Handy–Bessis bounds for the well 0.1 cosh x

A particle on the whole line has H = p² + V, with V = 0.1 cosh x and ħ = 2m = 1. Bound the lowest level, E₀.

Bounds are rounded outwards (lower ones down, upper ones up). Widths and widening factors come from the printed numbers.

In z = eˣ the potential is 0.05z + 0.05z⁻¹, and a prime is d/dx = z d/dz. The lowest state has no node, so μₜ = ∫zᵗψ dx are the moments of a positive measure. For a test function h, (H − E)h = R with
  R = −h″ + (0.05z + 0.05z⁻¹ − E)h.
At E = E₀, ∫Rψ dx = 0. Taking h = zᵗ for any integer t gives
  0.05μₜ₊₁ − [t² + E]μₜ + 0.05μₜ₋₁ = 0
With μ₀ = 1 and μ₋ₜ = μₜ, in terms of E alone,
  μ₁ = 10E
  μ₂ = −1 + 200E + 200E²
  μ₃ = −80 + 15970E + 20000E² + 4000E³
  μ₄ = −14399 + 2872800E + 3919200E² + 1120000E³ + 80000E⁴
  μ₅ = −4607600 + 918992050E + 1311580000E² + 436780000E³ + 48000000E⁴ + 1600000E⁵

Their Hankel matrix must be positive, also when weighted by z. Where that fails, some h has R > 0, which the integral above forbids at E₀. The table has the best bounds found as more moments are used, each with an exactly checked h. Diagonalization guides the search for E. The interval's width is relative to the first excitation energy, E₁ − E₀ ≈ 0.632.

moments | matrix size | E₀ | width | seconds
z⁻¹ to z | 2 | ≥ 0.09 | — | 0.02
z⁻² to z² | 3 | ≥ 0.09 | — | 0.02
z⁻³ to z³ | 4 | ≥ 0.13 | — | 0.02
z⁻⁴ to z⁴ | 5 | [0.13, 5.01] | 7.7 | 0.04
z⁻⁵ to z⁵ | 6 | [0.15, 5.01] | 7.7 | 0.03
z⁻⁶ to z⁶ | 7 | [0.15, 2.51] | 3.7 | 0.04
z⁻⁷ to z⁷ | 8 | [0.16, 2.51] | 3.7 | 0.04
z⁻⁸ to z⁸ | 9 | [0.16, 1.83] | 2.6 | 0.05
z⁻¹⁰ to z¹⁰ | 11 | [0.17, 1.52] | 2.1 | 0.07
z⁻¹² to z¹² | 13 | [0.18, 1.33] | 1.8 | 0.09
z⁻¹⁴ to z¹⁴ | 15 | [0.18, 1.20] | 1.6 | 0.1
z⁻¹⁶ to z¹⁶ | 17 | [0.19, 1.11] | 1.5 | 0.2

With moments from z⁻¹⁶ to z¹⁶: leaving out the matrix weighted by z widens the interval to [0.02, 1.11], by a factor of 1.18.